Effective mass along ∇z from the ground state's density, in a tetragonal lattice with space group P4₂/mnm

In the infinite continuum, H = −∇² + (∇²√ρ)/√ρ has ground state √ρ, where

ρ = 1 − 0.7 C₁ − 0.1 C₂
C₁ = sin x sin y cos z
C₂ = sin 2x sin y + sin x sin 2y

The coordinates are the phases of the reciprocal basis vectors, in which ∇² = ∂x² + ∂y² + 1.5∂z². For small k along ∇z the lowest band is φ|k|². Bound φ = m/m*, which is also a mean-field condensate's superfluid fraction at this density.

Bounds are rounded outwards (lower ones down, upper ones up). Percentages come from the printed numbers.

For periodic u, the state √ρ exp(iκ(z + u)) has energy κ²J, where J = ⟨ρ|∇(z + u)|²⟩ is a mean over the cell. The best u is exact to order κ², so φ = min J/1.5. Subdividing the cell proves 0.24 ≤ ρ ≤ 1.76, so φ ≥ 0.24. By Cauchy–Schwarz, any conserved current also gives a lower bound. A uniform one gives φ ≥ 1/⟨1/ρ⟩ ≥ 0.91, and straight streamlines (Leggett) the mean of each line's harmonic mean, φ ≥ 0.93. At fixed z, ρ averages to 1, so no u(z) improves on φ ≤ 1.

Any u has a residual r = ∇·ρ∇(z + u), and correcting it would lower J by exactly ⟨r (−∇·ρ∇)⁻¹ r⟩. Replacing ρ there by its extremes puts the minimum between J − R/0.24 and J − R/1.76, where R = ⟨r (−∇²)⁻¹ r⟩. These eight waves are needed, with −∇²f = tf:

wave | t | mean square
f₁ = sin x sin y sin z | 3.5 | 1/8
f₂ = cos x sin z + cos y sin z | 2.5 | 1/2
f₃ = sin 2z | 6 | 1/2
f₄ = cos 2x cos y sin z + cos x cos 2y sin z | 6.5 | 1/4
f₅ = cos 2x sin 2z + cos 2y sin 2z | 10 | 1/2
f₆ = cos 3x sin z + cos 3y sin z | 10.5 | 1/2
f₇ = cos 2x cos 2y sin 2z | 14 | 1/8
f₈ = cos 3x cos 2y sin z + cos 2x cos 3y sin z | 14.5 | 1/4

∇z·∇C₁ = −1.5 f₁ and ∇z·∇C₂ = 0. So u = 0 has r = 1.05 f₁ and R = 1.05²×(1/8)/3.5 ≈ 0.03938, giving 0.890 ≤ φ ≤ 0.986, which gains nothing from below. Next vary u in f₁.

−∇·(C₁∇f₁) = (3/8) f₃ − (5/8) f₅ + (7/8) f₇
−∇·(C₂∇f₁) = (1/8) f₂ − (5/8) f₄ − (9/8) f₆ + (13/8) f₈

With coefficient c₁, J = 1.5 − 0.2625 c₁ + 0.4375 c₁². Near its minimum, u = 0.3 f₁ has J ≈ 1.46063 and
r = 0.00375 f₂ + 0.07875 f₃ − 0.01875 f₄ − 0.13125 f₅ − 0.03375 f₆ + 0.18375 f₇ + 0.04875 f₈.
Then R ≈ 0.00179 (its largest parts being 48% from f₅, 29% from f₃ and 17% from f₇), so 0.9687 ≤ φ ≤ 0.9731. The best u has the symmetry of ∇z·∇ρ, and all such waves up to a cutoff give:

symmetrized waves in u | J/1.5 ≤ | φ ≥ | φ ≤ | width/(1 − φ) | time
2 with t ≤ 3.5 | 0.9738 | 0.9687 | 0.9731 | 16% | 5 ms
5 with t ≤ 8 | 0.9734 | 0.9697 | 0.9729 | 12% | 0.5 ms
11 with t ≤ 14 | 0.97251 | 0.97193 | 0.97243 | 1.8% | 0.4 ms
25 with t ≤ 23.5 | 0.972353 | 0.972282 | 0.972343 | 0.22% | 0.5 ms
56 with t ≤ 40 | 0.9723318 | 0.9723229 | 0.9723306 | 0.028% | 0.8 ms
125 with t ≤ 69.5 | 0.97232871 | 0.97232825 | 0.97232865 | 0.0014% | 2 ms

So 1.02845884 ≤ m*/m ≤ 1.02845927. Second order in ρ − 1 gives 1 − 0.03938/1.5, which is provably too high, by about 5.1% of 1 − φ. Along ∇x, φ lies in [0.9789, 0.9790], so that direction is lighter.

Changing the modulation gives:

ρ | second order | certified φ
1 − 0.35 C₁ − 0.05 C₂ | 0.9934 | [0.9933, 0.9934]
1 − 0.1 C₂ | 1 | 1
1 − 0.7 C₁ | 0.9738 | [0.9724, 0.9725]